Quantum bond vibrations in an acyclic C₁₃H₁₅⁺ skeleton

In a Su–Schrieffer–Heeger model without Coulomb terms, 12 π electrons in all, each of spin ½, move on 13 carbon atoms, bonded along 1–2–3–4–5–6–7–8–9, 3–12–13, 6–10–11. The one-electron matrix h has −t on each of the 12 bonds, and each t is the coordinate of its own untruncated oscillator, with the potential (t − 1)²/κ and the quantum ω. In units of an unstrained bond's hopping, κ = 0.5 and ω = 0.2. Enclose the ground energy E, counted from the free oscillators' zero-point energy.

Bounds are rounded outwards (lower ones down, upper ones up), and both terms of a bond's energy are rounded so as to lower it. The tables' gaps come from the printed numbers.

At t = 1, det(x + h) = x(x − 1)²(x + 1)²(x⁸ − 10x⁶ + 32x⁴ − 34x² + 6). The occupied Hückel levels are −2.125, −1.885, −1.309, −1.000, −1.000, −0.467, which give −15.572. A Lewis structure that doubles 2–3, 4–5, 6–7, 8–9, 10–11, 12–13, at t = 1.5, gives E ≤ −6·2.5 = −15.

At any geometry the electrons' energy is at least −tr|X| − μ, with X = h − μ, and tr|X| ≤ tr(A + XA⁻¹X)/2 for every matrix A > 0. That is quadratic in the t's, so H lies above a set of softened harmonic oscillators. For μ = 0 and a diagonal A, each atom adds −A/2. A bond gains −ct², with c the mean of 1/A on its two atoms, and its ground energy is −c/(1 − κc) + (ω/2)(√(1 − κc) − 1).
A = 1.9, as in McClelland's bound, gives E ≥ −13·0.95 − 12(0.7143 + 0.0142) = −21.092. Better, take A = 1.4 on the four atoms with one bond, 1.9 on the seven atoms with two bonds and 2.3 on the two atoms with three bonds:
four bonds of type 1–2: c = 165/266, 1 − κc = 367/532, energy −0.8992 − 0.017
two bonds of type 2–2: c = 10/19, 1 − κc = 14/19, energy −0.7143 − 0.0142
six bonds of type 2–3: c = 210/437, 1 − κc = 332/437, energy −0.6326 − 0.0129
So E ≥ −(4·1.4 + 7·1.9 + 2·2.3)/2 − 4·0.9162 − 2·0.7285 − 6·0.6455 = −20.7448.

From above, relaxing the bonds to t = 1 + κp, with p the bond order, moves the levels to −2.74, −2.43, −1.77, −1.44, −1.41, −0.72, at an elastic cost of 2.736. From the unrounded levels, that determinant gives E ≤ −18.283, and mixing in states with one phonon and one electron–hole pair gives E ≤ −18.341 (30 ms). The unrounded levels' HOMO–LUMO gap goes from 0.467 to 0.716. The tables give upper minus lower bound relative to the upper bound's gain over Hückel, here 2.769. The choice A = |X|, with μ at the Fermi level, makes the inequality exact at one geometry. At the relaxed one its diagonal is 1.32, 1.80, 1.94, 1.70, 1.64, 2.01, 1.59, 1.84, 1.28, 1.79, 1.35, 1.80, 1.32. The first two rows are worked above, and each later bound is a separate certificate with a full matrix A.
A | E ≥ | gap
a number | −21.092 | 99%
by number of bonds | −20.7448 | 87%
|X| with every t ≈ 1.32 | −18.888 | 20%
|X| at the relaxed geometry | −18.607 | 9.6%
optimized (20 ms) | −18.587 | 8.9%

At the relaxed geometry the comparison potential touches the true one and is convex, so for classical nuclei that geometry is the global minimum (to 10⁻⁶ in energy). The optimized A leaves frequencies of 0.63, 0.66, 0.69, 0.69, 0.71, 0.72, 0.79, 0.83, 0.84, 0.85, 0.86, 0.87 times ω. Against the determinant it loses 0.304, 5.1% of that in the potential's minimum and 94.9% in zero-point energy, while the phonon admixture gains 0.058. Uncertified:
bonds | Hückel p | relaxed t | mean t in the lower bound
1–2, 12–13 | 0.86 | 1.44 | 1.43
2–3, 3–12 | 0.47 | 1.22 | 1.22
3–4 | 0.59 | 1.30 | 1.29
4–5 | 0.68 | 1.34 | 1.34
5–6 | 0.54 | 1.26 | 1.26
6–7 | 0.64 | 1.34 | 1.32
6–10 | 0.42 | 1.18 | 1.19
7–8 | 0.54 | 1.24 | 1.25
8–9 | 0.82 | 1.43 | 1.42
10–11 | 0.90 | 1.46 | 1.45

one change | range of relaxed t | E ≥, relaxed A | E ≥, optimized A | E ≤ | gap
ω = 0.03 | as above | −18.333 | −18.332 | −18.293 | 1.4%
ω = 0.3 | as above | −18.768 | −18.728 | −18.365 | 13%
ω = 0.5 | as above | −19.090 | −18.996 | −18.408 | 21%
ω = 1 | as above | −19.896 | −19.611 | −18.491 | 38%
κ = 0.1 | 1.04 to 1.09 | −16.184 | −16.183 | −16.124 | 11%
κ = 0.2 | 1.08 to 1.18 | −16.793 | −16.789 | −16.677 | 10%
κ = 0.3 | 1.12 to 1.27 | −17.399 | −17.391 | −17.231 | 9.6%
κ = 1.2 | 1.37 to 2.14 | unstable | −22.748 | −22.257 | 7.3%
κ = 1.5 | 1.42 to 2.44 | unstable | −24.536 | −23.952 | 7.0%